Handy–Bessis bounds for the potential 1/r⁶ − 2/r + r⁶ (three dimensions, ℓ = 0)

A particle in three dimensions has H = ½p² + V(r), with V = 1/r⁶ − 2/r + r⁶ and ħ = m = 1. Its angular momentum is ℓ = 0. Bound the lowest level of this sector, E₀.

Bounds, including derived ones, are rounded outwards (lower ones down, upper ones up). Widths come from the printed numbers.

The reduced radial function u obeys −0.5u″ + Uu = Eu, with U = V, and vanishes at the origin faster than any power. The lowest state has no node, so μₜ = ∫rᵗu dr are the moments of a positive measure. For a test function h, (H − E)h = R with
  R = −0.5h″ + (r⁶ − 2r⁻¹ + r⁻⁶ − E)h.
At E = E₀, ∫Ru dr = 0. Taking h = rᵗ for any integer t gives
  μₜ₊₆ − Eμₜ − 2μₜ₋₁ − 0.5t(t − 1)μₜ₋₂ + μₜ₋₆ = 0
With μ₀ = 1, in terms of E, μ₁, μ₋₁, μ₋₂, μ₋₃, μ₄, μ₋₄, μ₅, μ₋₅ and μ₆,
  μ₋₆ = E + 2μ₋₁ − μ₆
  μ₋₇ = Eμ₋₁ + 2μ₋₂ + μ₋₃ − μ₅
  μ₇ = 2 + Eμ₁ − μ₋₅
  μ₋₈ = Eμ₋₂ + 2μ₋₃ − μ₄ + 3μ₋₄

Their Hankel matrix must be positive, also when weighted by r. Where that fails, some h has R > 0, which the integral above forbids at E₀. At E = 4,
  h = 8r² − 42.6r + 85 − 80.74r⁻¹ + 40r⁻² − 10r⁻³ + r⁻⁴
  h″ = 16 − 161.48r⁻³ + 240r⁻⁴ − 120r⁻⁵ + 20r⁻⁶
  R = 8r⁸ − 42.6r⁷ + 85r⁶ − 80.74r⁵ + 40r⁴ − 10r³ − 31r² + 154.4r − 262.8 + 152.96r⁻¹ + 1.48r⁻² + 40.74r⁻³ − 96r⁻⁴ + 15.4r⁻⁵ + 75r⁻⁶ − 80.74r⁻⁷ + 40r⁻⁸ − 10r⁻⁹ + r⁻¹⁰
R is positive for r > 0, with minimum 0.045 at r ≈ 1.07. As h > 0 too, the local energy E + R/h exceeds E, and E₀ > 4 (Barta).
At E = 6.6,
  h = 8r³ − 66r² + 218.6r − 375.57 + 365.9r⁻¹ − 210.5r⁻² + 71r⁻³ − 13r⁻⁴ + r⁻⁵
  h″ = 48r − 132 + 731.8r⁻³ − 1263r⁻⁴ + 852r⁻⁵ − 260r⁻⁶ + 30r⁻⁷
  R = 8r⁹ − 66r⁸ + 218.6r⁷ − 375.57r⁶ + 365.9r⁵ − 210.5r⁴ + 18.2r³ + 406.6r² − 1333.76r + 2107.562 − 1663.8r⁻¹ + 657.5r⁻² − 405.5r⁻³ + 509.3r⁻⁴ − 188r⁻⁵ − 247.57r⁻⁶ + 350.9r⁻⁷ − 210.5r⁻⁸ + 71r⁻⁹ − 13r⁻¹⁰ + r⁻¹¹
R is positive for r > 0, with minimum 0.010 at r ≈ 0.862. Here h changes sign at r ≈ 0.531 and 1.74. Kept only where h < 0, so that hR < 0, the test function is a trial state of energy below E, so E₀ < 6.6.
The table has the best bounds found as more moments are used, each with an exactly checked h. Diagonalization guides the search for E. The interval's width is relative to the first excitation energy in this sector, E₁ − E₀ ≈ 11.4.

moments | matrix size | E₀ | width | seconds
r⁻⁷ to r⁵ | 7 | ≥ −1.2 | — | 0.04
r⁻⁸ to r⁶ | 8 | ≥ 0.8 | — | 0.04
r⁻⁹ to r⁷ | 9 | ≥ 1.4 | — | 0.07
r⁻¹¹ to r⁹ | 11 | [4.4, 6.3] | 0.17 | 0.09
r⁻¹³ to r¹¹ | 13 | [5.18, 5.40] | 0.019 | 0.2
r⁻¹⁵ to r¹³ | 15 | [5.219, 5.2458] | 0.0024 | 0.2
r⁻¹⁷ to r¹⁵ | 17 | [5.2403, 5.2436] | 2.9×10⁻⁴ | 0.3
r⁻²¹ to r¹⁹ | 21 | [5.240902, 5.240954] | 4.6×10⁻⁶ | 0.7

With moments from r⁻¹³ to r¹¹: without the matrix weighted by r, only E₀ ≥ 4.2 is found.

Let E* be the lowest level for ℓ = 1. With test functions h,
  R = −0.5h″ + (r⁶ − 2r⁻¹ + r⁻² + r⁻⁶ − E)h
  μₜ₊₆ − Eμₜ − 2μₜ₋₁ − 0.5(t + 1)(t − 2)μₜ₋₂ + μₜ₋₆ = 0
  μ₋₆ = E + 2μ₋₁ − μ₋₂ − μ₆
  μ₋₇ = Eμ₋₁ + 2μ₋₂ − μ₅
  μ₇ = 2 + Eμ₁ − μ₋₁ − μ₋₅
At E = 5,
  h = 8r² − 42.5r + 84.81 − 80.7r⁻¹ + 40r⁻² − 10r⁻³ + r⁻⁴
  h″ = 16 − 161.4r⁻³ + 240r⁻⁴ − 120r⁻⁵ + 20r⁻⁶
  R = 8r⁸ − 42.5r⁷ + 84.81r⁶ − 80.7r⁵ + 40r⁴ − 10r³ − 39r² + 196.5r − 339.05 + 191.38r⁻¹ + 46.21r⁻² − 30r⁻³ − 57r⁻⁴ + 5.5r⁻⁵ + 75.81r⁻⁶ − 80.7r⁻⁷ + 40r⁻⁸ − 10r⁻⁹ + r⁻¹⁰
R is positive for r > 0, with minimum 0.063 at r ≈ 1.13. Also h > 0, so E* > 5.
Moments from r⁻²¹ to r¹⁹ put E* in [6.223737, 6.223799], and E* − E₀ in [0.982783, 0.982897].